A wire with two sharp bends

A hard-walled strip of width 1 has mitred corners. Its centre line comes from infinity, turns 90° left at A, runs 1, turns 30° right at B, and goes on for ever. Bound the eigenvalues λₙ of −∇² below the continuum's edge π².

Bounds are rounded outwards (lower ones down, upper ones up). Gaps and binding energies come from the printed numbers.

Let the two leads start 1/4 beyond the first and last inner corners. Cut each lead off. A hard wall at the cut raises the levels. A Robin wall with the coefficient κ = √(t − ε), where t is that lead's threshold, can only lower any level that lies below the energy ε. With ε at the edge, finite elements (Lehmann–Goerisch from below, Ritz from above) bracket the count:

lead kept, in widths | Robin levels ≥ | hard levels ≤ | count | time
0 | 8.531, 12.21 | 10.99 | 0 to 1 | 0.2 s
1/2 | 8.887, 10.92 | 9.616, 14.14 | 1 | 0.3 s
3/2 | 9.081, 10.25 | 9.195, 11.42 | 1 | 0.3 s

Putting ε at the level gives the lower bound below, and trial tails that decay at the rate κ give the upper one. Binding is the edge minus the upper bound.

n | κ | lower | upper | binding/edge | gap/binding
1 | 0.858 | 9.13229 | 9.13302 | 7.46% | 0.099%

So exactly one level lies below the edge. By the same method, a lone bend has its lowest level in [9.8597, 9.8599] at 30° and [9.1690, 9.1702] at 90°. So by the upper bounds λ₁ binds 1.05 times as strongly as the sharpest bend alone. The table gives the trial probabilities (uncertified).

n | AB | both ends
1 | 38.7% | 61.3%